The best order of 7 unequal parallel dipoles in a linear harmonic trap

7 classical particles move on the x axis: 4 of kind A (moment q = 1, trap energy 0.5x² + 0.1x), 1 of kind B (moment q = 1, trap energy 0.5x²) and 2 of kind C (moment q = 1, trap energy 0.5x² − 0.5x). A pair at distance r adds qq′/r³. Find the order in the ground state, and enclose its energy E₀.

Bounds, including the cost of other orders, are rounded outwards (lower ones down, upper ones up), and the closest rival's energy down and its slack up. Percentages come from the printed bounds.

In a fixed order each pair energy is convex in x′ − x, so it lies above its tangent at trial positions, a constant force 3qq′/r⁴. The particles then decouple. With G the net force on one from the others and the linear term, minimizing kx²/2 − Gx, where k = q, gives E ≥ E_trial − Σ (kx − G)²/(2k) for that whole order. Take AAAABCC at −2.83, −1.78, −0.84, 0.07, 0.99, 1.95, 3.02. For each later particle, a row gives the distance, the pair energy and the force on that particle.
A₁ | 1.05, 0.8638, 2.4681 | 1.99, 0.1269, 0.1913 | 2.9, 0.041, 0.0424 | 3.82, 0.0179, 0.0141 | 4.78, 0.0092, 0.0057 | 5.85, 0.005, 0.0026
A₂ | 0.94, 1.204, 3.8425 | 1.85, 0.1579, 0.2561 | 2.77, 0.0471, 0.051 | 3.73, 0.0193, 0.0155 | 4.8, 0.009, 0.0057
A₃ | 0.91, 1.327, 4.3748 | 1.83, 0.1632, 0.2675 | 2.79, 0.046, 0.0495 | 3.86, 0.0174, 0.0135
A₄ | 0.92, 1.2842, 4.1876 | 1.88, 0.1505, 0.2402 | 2.95, 0.039, 0.0396
B₅ | 0.96, 1.1303, 3.5321 | 2.03, 0.1195, 0.1767
C₆ | 1.07, 0.8163, 2.2887
particle | G | kx | slack
A₁ | −2.8242 | −2.83 | 1.7×10⁻⁵
A₂ | −1.8027 | −1.78 | 0.00026
A₃ | −0.7715 | −0.84 | 0.0023
A₄ | 0.1059 | 0.07 | 0.00064
B₅ | 0.8114 | 0.99 | 0.016
C₆ | 2.0543 | 1.95 | 0.0054
C₇ | 3.0268 | 3.02 | 2.3×10⁻⁵
The rows' pair energies sum to 1.0638 + 1.4373 + 1.5536 + 1.4737 + 1.2498 + 0.8163, and the trap adds 9.8724. The minimum for AAAABCC is therefore in [17.442, 17.467].

trial for AAAABCC | lower | upper | gap/E₀
equal spacing 1 from −2.9, matched to the equilibrium | 14.4 | 17.8 | 19%
equilibrium rounded to 0.1 | 14.5 | 17.6 | 18%
equilibrium rounded to 0.01 | 17.442 | 17.467 | 0.14%
equilibrium rounded to 0.001 | 17.466216 | 17.466307 | 0.00052%

The closest rival, AAABACC, taken at −2.826, −1.776, −0.834, 0.074, 0.986, 1.953, 3.023, has the unbalanced forces 0.002, 0.005, −0.016, 0.021, −0.015, 0.001, 0.001, so it can't go below its energy less its slack, 17.5576 − 0.0005 = 17.5571. Certifying all 105 orders at their equilibria, in interval arithmetic, took 0.2 s. The table has the lowest 14 and the highest two.
rank | order | spacings | E, at least
1 | AAAABCC | 1.05, 0.94, 0.91, 0.92, 0.97, 1.07 | 17.466303
2 | AAABACC | 1.05, 0.94, 0.91, 0.91, 0.97, 1.07 | 17.5576
3 | AABAACC | 1.05, 0.94, 0.90, 0.91, 0.97, 1.07 | 17.648
4 | ABAAACC | 1.05, 0.94, 0.90, 0.91, 0.97, 1.07 | 17.742
5 | BAAAACC | 1.04, 0.94, 0.90, 0.91, 0.97, 1.07 | 17.846
6 | AAAACBC | 1.05, 0.94, 0.91, 0.92, 0.94, 1.07 | 17.942
7 | AAABCAC | 1.05, 0.94, 0.91, 0.91, 0.93, 1.07 | 18.127
8 | AABACAC | 1.05, 0.94, 0.91, 0.91, 0.93, 1.07 | 18.218
9 | ABAACAC | 1.05, 0.94, 0.91, 0.91, 0.93, 1.07 | 18.312
10 | BAAACAC | 1.04, 0.94, 0.91, 0.91, 0.93, 1.07 | 18.416
11 | AAAACCB | 1.05, 0.94, 0.91, 0.92, 0.94, 1.03 | 18.46
12 | AAACABC | 1.05, 0.94, 0.91, 0.89, 0.94, 1.07 | 18.48
13 | AAACBAC | 1.05, 0.94, 0.91, 0.89, 0.94, 1.08 | 18.57
14 | AAABCCA | 1.05, 0.94, 0.91, 0.92, 0.94, 1.02 | 18.75
104 | CCABAAA | 1.01, 0.89, 0.87, 0.87, 0.91, 1.03 | 23.16
105 | CCBAAAA | 1.01, 0.89, 0.87, 0.87, 0.91, 1.03 | 23.25
The first equilibrium's energy is at most 17.466304. So 17.466303 ≤ E₀ ≤ 17.466304, and the ground state is AAAABCC. Any other order costs at least 0.091 more, about 0.52% of E₀.